The 5dδ level of NeF¹⁸⁺ at R = 0.6 bohr

An electron in ℝ³ has H = −½Δ − 10/r_A − 9/r_B in atomic units, with A and B fixed 0.6 apart. In ξ = (r_A+r_B)/0.6 and η = (r_B−r_A)/0.6, 5dδ has axial angular momentum m = 2, 2 nodes in ξ and no node in η. We enclose the 5dδ eigenvalue E.

Bounds are rounded outwards (lower ones down, upper ones up). Gaps and percentages come from the printed numbers, unless stated otherwise.

At R = 0 the level is the 5d state of charge 19, at −361/50. At large R, 5dδ becomes A's n = 5 parabolic state with n₁ = 2, n₂ = 0, at −2.

With E = −(50/9)p², 2r_Ar_B(H−E) splits into
X = −∂(ξ²−1)∂ + 4/(ξ²−1) + p²(ξ²−1) − 11.4ξ on ξ > 1 and Y = −∂(1−η²)∂ + 4/(1−η²) + p²(1−η²) − 0.6η on |η| < 1.
Let α be X's third eigenvalue, and β Y's lowest. Both grow with p, and they cancel at the p of 5dδ. So any p and λ with α ≥ λ ≥ −β prove E ≥ −(50/9)p², and the reverse inequalities prove the reverse.

For a lower bound take p = 1.08 and λ = −6.95, and put ν = 11.4/2p = 95/18 and x = 2.16(ξ−1). Expand in Laguerre functions, f = x e^(−x/2) Σ cₖLₖ⁽²⁾(x), whose squared norms go as the binomials C(k+2,2). X is the diagonal 4.32(k+3/2) − ν(ν−1) − 11.4, plus D†D with D = x d/dx + x/2 − 77/18, minus 4.32/(x+4.32). D†D is a sum of squares that link neighbouring k. The last term is −1 plus more squares, since f²x/(x+4.32) is the minimum of (f−d)² + xd²/4.32 over a second series d with coefficients dₖ. Dropping the squares that reach k ≥ 5 can only lower X + 6.95. It leaves a diagonal tail ≥ 0.0528 and this form, exact in the proof and rounded here:
−21.55c₀² − 51.68c₁² − 77.44c₂² − 85.87c₃² − 64.01c₄² + (3.278c₀ + 3c₁)² + 3(2.278c₁ + 4c₂)² + 6(1.278c₂ + 5c₃)² + 10(0.2778c₃ + 6c₄)² + (c₀ − d₀)² + 3(c₁ − d₁)² + 6(c₂ − d₂)² + 10(c₃ − d₃)² + 15(c₄ − d₄)² + 0.6944(d₀ − d₁)² + 2.778(d₁ − d₂)² + 6.944(d₂ − d₃)² + 13.89(d₃ − d₄)².
Gaussian elimination, here and below on the exact form, gives the pivots 1.69 (d₀), −10.4 (c₀), 6.20 (d₁), −16.7 (c₁), 14.6 (d₂), 26.3 (c₂), 26.9 (d₃), 18.3 (c₃), 21.5 (d₄), 288 (c₄). Each negative one counts an eigenvalue under λ, and with 2 negative pivots, α ≥ −6.95.

On series Σ (2l+1)uₗPₗ⁽²⁾(η) of associated Legendre functions, Y − 6.95 has the form Σ C(l+2,4)[(2l+1)(l²+l−7.55)uₗ² + 0.6(l+3)(uₗ−uₗ₊₁)² + 1.1664(l+3)(l+4)(uₗ−uₗ₊₂)²/(2l+3)]. Dropping the squares that reach l ≥ 6 leaves a tail ≥ 34.45 and this symmetric 4×4 band matrix:
l | diagonal | to l+1 | to l+2 | pivot
2 | 0.2489 | −3 | −4.999 | 0.249
3 | 204.0 | −18 | −27.22 | 168
4 | 1767 | −63 | – | 1630
5 | 8733 | – | – | 8726
With no negative pivot, β ≥ 6.95 and E ≥ −(50/9)(1.08)² ≥ −6.48.

For an upper bound keep every square, but set the coefficients with k ≥ 5 or l ≥ 6 to zero, which can only raise α and β. At p = 1.065, λ = −7 and ν = 380/71, X + 7 gives
−22.30c₀² − 54.13c₁² − 82.70c₂² − 95.23c₃² − 78.94c₄² + (3.352c₀ + 3c₁)² + 3(2.352c₁ + 4c₂)² + 6(1.352c₂ + 5c₃)² + 10(0.3521c₃ + 6c₄)² + 15(−0.6479c₄)² + (c₀ − d₀)² + 3(c₁ − d₁)² + 6(c₂ − d₂)² + 10(c₃ − d₃)² + 15(c₄ − d₄)² + 0.7042(d₀ − d₁)² + 2.817(d₁ − d₂)² + 7.042(d₂ − d₃)² + 14.08(d₃ − d₄)² + 24.65d₄²,
with pivots 1.70 (d₀), −10.7 (c₀), 6.25 (d₁), −17.9 (c₁), 14.7 (d₂), 22.0 (c₂), 27.0 (d₃), −8.95 (c₃), 46.6 (d₄), 345 (c₄), so α < −7. Y − 7 gives Σ C(l+2,4)[(2l+1)(l²+l−7.6)uₗ² + 0.6(l+3)(uₗ−uₗ₊₁)² + 1.134225(l+3)(l+4)(uₗ−uₗ₊₂)²/(2l+3)], which is about −0.14 at (u₂, u₃, u₄, u₅) = (1, 0, 0, 0). So β < 7 and E < −6.30.

Keeping N Laguerre and L Legendre terms, and tuning p, gives these bounds on E. The spreads are the distances between the two bounds on α, and on β, at the true p.
N | L | α spread | β spread | lower | upper | gap/(−E) | time
0 | 0 | – | – | −10.9 | none | – | 8 ms
4 | 2 | 5 | 1 | −7.51 | −6.35 | 18% | 10 ms
5 | 4 | 0.6 | 0.0001 | −6.466 | −6.366 | 1.6% | 10 ms
6 | 4 | 6×10⁻⁵ | 0.0001 | −6.366248 | −6.366190 | 0.00091% | 10 ms
8 | 6 | 1×10⁻⁶ | 6×10⁻⁹ | −6.36620101 | −6.36620072 | 4.6×10⁻⁶% | 10 ms
The first row, with no squares, solves 14p + 5.7/p − 32.49/p² = 7. With long cuts but one whole group of squares omitted, the bound is −9.79 without D†D (54% too low), −6.67 without p²(1−η²) (4.8% too low), −6.54 without 0.6(1−η) (2.7% too low) and −6.50 without the differences of the dₖ (2.1% too low).

Uncertified, the eigenfunctions of X and Y for 5dδ have ⟨ξ⟩ = 3.594, ⟨ξ²⟩ = 19.60, ⟨η⟩ = 0.031 and ⟨η²⟩ = 0.148. So ⟨1/r_A⟩ = (10/3)(3.594 + 0.031)/(19.60 − 0.148) = 0.621, ⟨1/r_B⟩ = (10/3)(3.594 − 0.031)/(19.60 − 0.148) = 0.611. Their unrounded values give ⟨−½Δ⟩ = 5.34 and, by the virial theorem, dE/dR = 1.7.

Stretching NeF¹⁸⁺ in 5dδ, cuts that reach a gap of 0.01% before rounding give:
R | p | N | L | E
0.3 | 0.56 | 9 | 3 | [−6.8929, −6.8928]
0.6 | 1.1 | 6 | 3 | [−6.3667, −6.3661]
1 | 1.7 | 5 | 5 | [−5.7451, −5.7449]
1.5 | 2.4 | 5 | 5 | [−5.1376, −5.1374]
2.5 | 3.7 | 5 | 6 | [−4.3107, −4.3102]
5 | 6.5 | 6 | 9 | [−3.3734, −3.3731]